Three spinless fermions on a ring with a barrier

Three spinless fermions (ħ = m = 1) move in the continuum on a ring of circumference 8, with −4 ≤ x ≤ 4, in the potential v(x) = 0.5χ[−0.5, 0.5], where χ is 1 on its interval and 0 elsewhere. They have the Rydberg-dressed repulsion w(r) = 2/[1 + (r/2)⁶] along the chord r = (8/π)|sin(πΔx/8)|. E is the lowest level without flux. What does a flux Φ of half a quantum do?

Bounds, including those on w and one-particle levels, are rounded outwards (lower ones down, upper ones up). Tabulated gaps come from the printed numbers.

The lowest one-particle levels are:
Φ | orbital | free wavenumber | energy to first order in v | certified at least
0 | 1 | 0 | 0 + 0.063 | 0.039
0 | 2, 3 | ±(1/4)π | 0.308 + 0.063 ± 0.056 | 0.314, 0.423
0 | 4, 5 | ±(1/2)π | 1.234 + 0.063 ± 0.040 | 1.255, 1.345
0 | 6, 7 | ±(3/4)π | 2.776 + 0.063 ± 0.019 | 2.817, 2.864
½ | 1, 2 | ±(1/8)π | 0.077 + 0.062 ± 0.061 | 0.078, 0.172
½ | 3, 4 | ±(3/8)π | 0.694 + 0.063 ± 0.049 | 0.706, 0.811
Dropping w gives E ≥ 0.039 + 0.314 + 0.423 = 0.776, and w ≥ w(8/π) ≥ 0.380 for each of three pairs raises that to 1.916.

A preliminary trial state gives E ≤ 3.57. Bazley's inequality w ≥ P[P(w + c)⁻¹P]⁻¹P − c holds for any projection P and shift c > 0. If P keeps the orbital products with energy under the cutoff 3.57 + 3c, all others stay at or above 3.57, and a finite matrix gives the bound. Projected singly, the pairs in the orbitals (1,2,3), even or odd under exchange, would trade means for harmonic means:
pair | number | ⟨w⟩ | 1/⟨1/(w + 0.2)⟩ − 0.2
(1,2) odd | 1 | 1.257 − 0.463 ≈ 0.794 | 0.629
(1,3) odd | 1 | 1.220 − 0.371 ≈ 0.849 | 0.663
(2,3) odd | 1 | 1.267 − 0.018 ≈ 1.249 | 1.025
First order is about 0.776 + 0.794 + 0.849 + 1.249 ≈ 3.668. The cutoff 4.17 keeps 18 states and gives 3.542. The best trial state's main configurations in the first eight orbitals have these uncertified weights.
orbitals | energy | in that matrix's lowest state | in the best trial state
(1,2,3) | 0.039 + 0.314 + 0.423 = 0.776 | 0.9517 | 0.9604
(1,4,5) | 0.039 + 1.255 + 1.345 = 2.639 | 0.0418 | 0.0317
(1,3,4) | 0.039 + 0.423 + 1.255 = 1.717 | 0.0047 | 0.0045
(3,4,5) | 0.423 + 1.255 + 1.345 = 3.023 | 0.0011 | 0.0007
(2,4,6) | 0.314 + 1.255 + 2.817 = 4.386 | left out | 0.0005
(2,5,7) | 0.314 + 1.345 + 2.864 = 4.523 | left out | 0.0003
(3,4,7) | 0.423 + 1.255 + 2.864 = 4.542 | left out | 0.0003
all others | – | 0.0007 | 0.0016

Rayleigh–Ritz gives upper bounds, and gaps are relative to w's effect, 2.79.
c | cutoff | states | lower | upper | gap | time
0.2 | 4.17 | 18 | 3.542 | 3.575 | 1.2% | 20 ms
1 | 6.57 | 44 | 3.5608 | 3.5668 | 0.22% | 30 ms
3 | 12.57 | 132 | 3.56490 | 3.56501 | 0.0039% | 30 ms
7 | 24.57 | 408 | 3.5649683 | 3.5649758 | 0.00027% | 80 ms
At the fixed cutoff 12.57, c = 0.15 gives 3.564671, c = 1.5 gives 3.564851, c = 3 gives 3.564906 and c = 3.3 gives only the omitted states' 12.57 − 3 × 3.3 = 2.67. Altogether 3.5649683 ≤ E ≤ 3.5649758. Even without w, the enclosures of the orbital energies would leave a gap of 5.2×10⁻⁶.

The same method encloses the other state.
state | bound without w | main orbitals and weight | lower | upper | minus E
lowest level at Φ = ½ | 0.956 | (1,2,3), 96% | 3.7336309 | 3.7336373 | [0.1686551, 0.1686690]
The flux raises the ground state by between 0.1686551 and 0.1686690.

Other repulsions give:
w | ground state at Φ = 0 | at Φ = ½ | shift
0.2/[1 + (r/2)⁶] | [1.06567, 1.06569] | [1.24414, 1.24415] | [0.17845, 0.17848]
0.5/[1 + (r/2)⁶] | [1.49237, 1.49238] | [1.66891, 1.66893] | [0.17653, 0.17656]
1/[1 + (r/2)⁶] | [2.19301, 2.19302] | [2.36661, 2.36663] | [0.17359, 0.17362]
3/[1 + (r/2)⁶] | [4.90861, 4.90863] | [5.07325, 5.07327] | [0.16462, 0.16466]